Weighted clusters for the mixed-spin (1/2, 3/2) Heisenberg model on a bond-depleted body-centred cubic lattice, J = (1, 1)

Spins 1/2 (A sites) and 3/2 (B sites) sit on an infinite body-centred cubic lattice with 7/16 of its bonds removed. Its 3D cell has four sites (A, B1 to B3), and B1(−1,1,0) is B1 shifted by (−1,1,0) cells. Each cell's nine bonds form two symmetry classes:
class 1, J₁ = 1: A–B1, A–B1(−1,1,0), A–B2, A–B2(0,1,−1), A–B3, A–B3(−1,0,−1) (making separate nets)
class 2, J₂ = 1: B1–B1(1,0,0), B2–B2(1,0,0), B3–B3(1,0,0) (making chains)
H = Σ J Sᵢ·Sⱼ counts each bond once, with ħ = 1. Bound the ground-state energy per site, e.

Bounds are rounded outwards (lower ones down, upper ones up). Unless stated otherwise, gaps and percentages come from the printed numbers.

Let c₁, c₂ be the means of ⟨S·S⟩ over each class. Then e = 1.5 c₁ + 0.75 c₂. Adding angular momenta shows 2c₁ + 2c₂ ≥ −15/2 on a four-arm star (B1, A, A(1,−1,0), B1(1,0,0), B1(−1,0,0)) and 6c₁ ≥ −5 on a six-arm star (A, B1, B2, B3, B1(−1,1,0), B2(0,1,−1), B3(−1,0,−1)). Multiplying by 0.375 and 0.125 and summing gives e ≥ −3.4375.

Any state bounds e from above. These repeat a unit along the given cell vectors, perhaps with commuting or disjoint gates on top, so that interval arithmetic can evaluate them on the infinite lattice.
optimized unit | repeated by | e ≤
eight unentangled spins | (1,0,1) (1,−1,0) (0,1,−1) | −2.8125 + 10⁻⁶
eight spins with 18 commuting gates exp(−iθSᶻSᶻ), one a bond, in local axes | (1,0,1) (1,−1,0) (0,1,−1) | −3.1270
two 6-site and one 4-site cluster | (2,1,−1) (1,0,1) (1,−1,0) | −3.0177
one 8-site cluster joined by three 2-site gates | (1,0,1) (1,−1,0) (0,1,−1) | −3.1196

For Anderson's cluster bound, spread one cell's total couplings, 6 for c₁ and 3 for c₂, over the matching terms in a cluster, to make an operator W. Averaged over its symmetry copies, ⟨W⟩ = 4e in the ground state, so e ≥ λ/4 for its lowest eigenvalue λ. The weights can be tuned, and other terms added with weights that cancel over equivalent places, since neither changes that average. These are six of 47 clusters tried with tuned weights, each the best trade-off of bound and simplicity in its size range, except V, picked as a weaker contrast:
I, a class-1 bond with two of its eight neighbours: A, B1, B1(−1,0,0), B1(1,0,0)
II, B1 with its four neighbours and one further site: B1, A, A(1,−1,0), B1(−1,0,0), B1(1,0,0), A(0,−1,0)
III, a class-1 bond with four of its eight neighbours: A, B1, B1(−1,0,0), B1(1,0,0), B2, B3(−1,0,−1)
IV, a class-1 bond with five of its eight neighbours: A, B1, B1(−1,0,0), B1(1,0,0), B1(−1,1,0), B2, B3(−1,0,−1)
V, B1 with its four neighbours and four further sites: B1, A, A(1,−1,0), B1(1,0,0), B1(−1,0,0), A(1,0,0), A(0,−1,0), A(−1,0,0), A(2,−1,0)
VI, a class-1 bond with six of its eight neighbours and two further sites: A, B1, B1(−1,0,0), B1(1,0,0), A(1,−1,0), B2, B3(−1,0,−1), B1(−1,1,0), A(1,0,0), A(2,−1,0)

The table has certified lower bounds on e, with the number of free weights in brackets. The gap is from a row's best bound to the best trial state's energy, relative to that energy's magnitude, 3.1270.
cluster | sites | bonds by class | equal weights | tuned weights | added pair terms | added four-site terms | gap | seconds
I | 4 | 1+2 | −3.8149 | −3.8149 (1) | −3.8149 (2) | none free | 22% | <0.1
II | 6 | 3+2 | −3.6212 | −3.5725 (3) | −3.5707 (7) | −3.5707 (13) | 14% | 0.2
III | 6 | 3+2 | −3.5613 | −3.5416 (2) | −3.5416 (3) | none free | 13% | 0.2
IV | 7 | 4+2 | −3.5010 | −3.4798 (3) | −3.4798 (6) | −3.4798 (7) | 11% | 0.7
V | 9 | 6+2 | −3.6360 | −3.5628 (2) | −3.5628 (6) | −3.5628 (24) | 14% | 0.7
VI | 10 | 7+2 | −3.5303 | −3.4362 (6) | −3.4156 (17) | not run | 9.2% | 29
On VI, tuned weights close 23% of the gap from −3.5303 and added pair terms 5.1%. The 7 sites of IV beat the 9 of V by 0.083.

Number the sites of VI from 1 to 10. Each row's terms share its weight evenly.
for | terms | equal weight | mean in a ground state of that W | tuned weight
c₁ | 1–2 | 6/7 | −0.616 | 2.1
c₁ | 1–6, 1–7 | 12/7 | −0.899 | 1.8
c₁ | 1–8 | 6/7 | −0.899 | 0.9
c₁ | 2–5 | 6/7 | −0.841 | 1
c₁ | 4–9 | 6/7 | −1.101 | 0.1
c₁ | 4–10 | 6/7 | −1.101 | 0.1
c₂ | 2–3 | 1.5 | −3.018 | 1.5
c₂ | 2–4 | 1.5 | −2.764 | 1.5
Equal weights let c₁ be −1.101 on 4–10 but −0.616 on the equivalent 1–2. Tuning gives these two terms the weights 0.10 and 2.1, and both means become −0.854 in a mixture of the tuned W's lowest states. For total Sᶻ = 1, 2, 3, 4, 5, W's lowest levels are −13.7464, −13.7464, −13.7464, −13.5001, −13.1661, and no other sector goes below the least of them. With these rounded weights, interval Cholesky factorization proves W ≥ −13.7465, so e ≥ −3.4367. The table's −3.4362 comes from a separate certificate, with the weights tuned to seven decimals.

That optimum still tells apart operators that the lattice makes equivalent. Added terms equalize the sets (a), (b) and (c) in turn, each the best of up to four tried, using seven of the eleven further free weights.
set | added terms | mean just before its turn | weight
(a) | S·S on 1–4 | 0.726 | 1.14
(a) | S·S on 2–10 | 0.662 | −1.38
(a) | S·S on 3–5 | 0.744 | 0.18
(a) | S·S on 6–9, 7–9 | 0.741 | 0.04
(a) | S·S on 8–9 | 0.741 | 0.02
(b) | S·S on 1–3 | 0.720 | −0.01
(b) | S·S on 2–9 | 0.651 | −0.58
(b) | S·S on 4–5 | 0.728 | 0.59
(c) | S·S on 1–9 | −0.230 | 0.33
(c) | S·S on 5–10 | −0.318 | −0.33
The eight earlier weights are now 2.45, 1.96, 0.98, 1.19, −0.16, −0.42, 1.55, 1.45. With this rounding, W ≥ −13.6624, so e ≥ −3.4156, a gain of 0.0211. With unrounded weights, the three steps bring 48%, 37% and 15% of the gain.

So −3.4156 ≤ e ≤ −3.1270, which is 0.3145 to 0.6031 below the unentangled state's −2.8125. Quantum Monte Carlo on 1440 sites at temperature 1/20 gives an uncertified −3.1799 ± 0.0005, 82% of the way from the lower bound to the upper.
uncertified mean | optimum of cluster VI | best trial state | difference × coefficient in e
c₁ | −0.8510 | −0.7850 | 0.0990
c₂ | −2.8522 | −2.5993 | 0.1897
The last column adds up to 0.2887, which differs from cluster VI's gap of 0.2886 owing to rounding.

Retuning cluster IV, without added terms, at other values of J₂ gives these bounds, beside its uncertified means:
J₂ | e ≥ | c₁ | c₂
0.25 | −1.8386 | −0.87 | −2.88
0.5 | −2.3826 | −0.86 | −2.92
0.75 | −2.9305 | −0.86 | −2.93
1.25 | −4.0299 | −0.85 | −2.94
1.5 | −4.5804 | −0.85 | −2.94
2 | −5.6822 | −0.85 | −2.94
Used as a trial state at another J₂, the original ground state has energy e + (0.75 c₂)(J₂ − 1), which can't be below that row's bound. Since e ≤ −3.1270, J₂ = 2 gives c₂ ≥ (−5.6822 + 3.1270)/0.75 ≥ −3.407 and J₂ = 0.25 gives c₂ ≤ (−1.8386 + 3.1270)/(−0.5625) ≤ −2.290.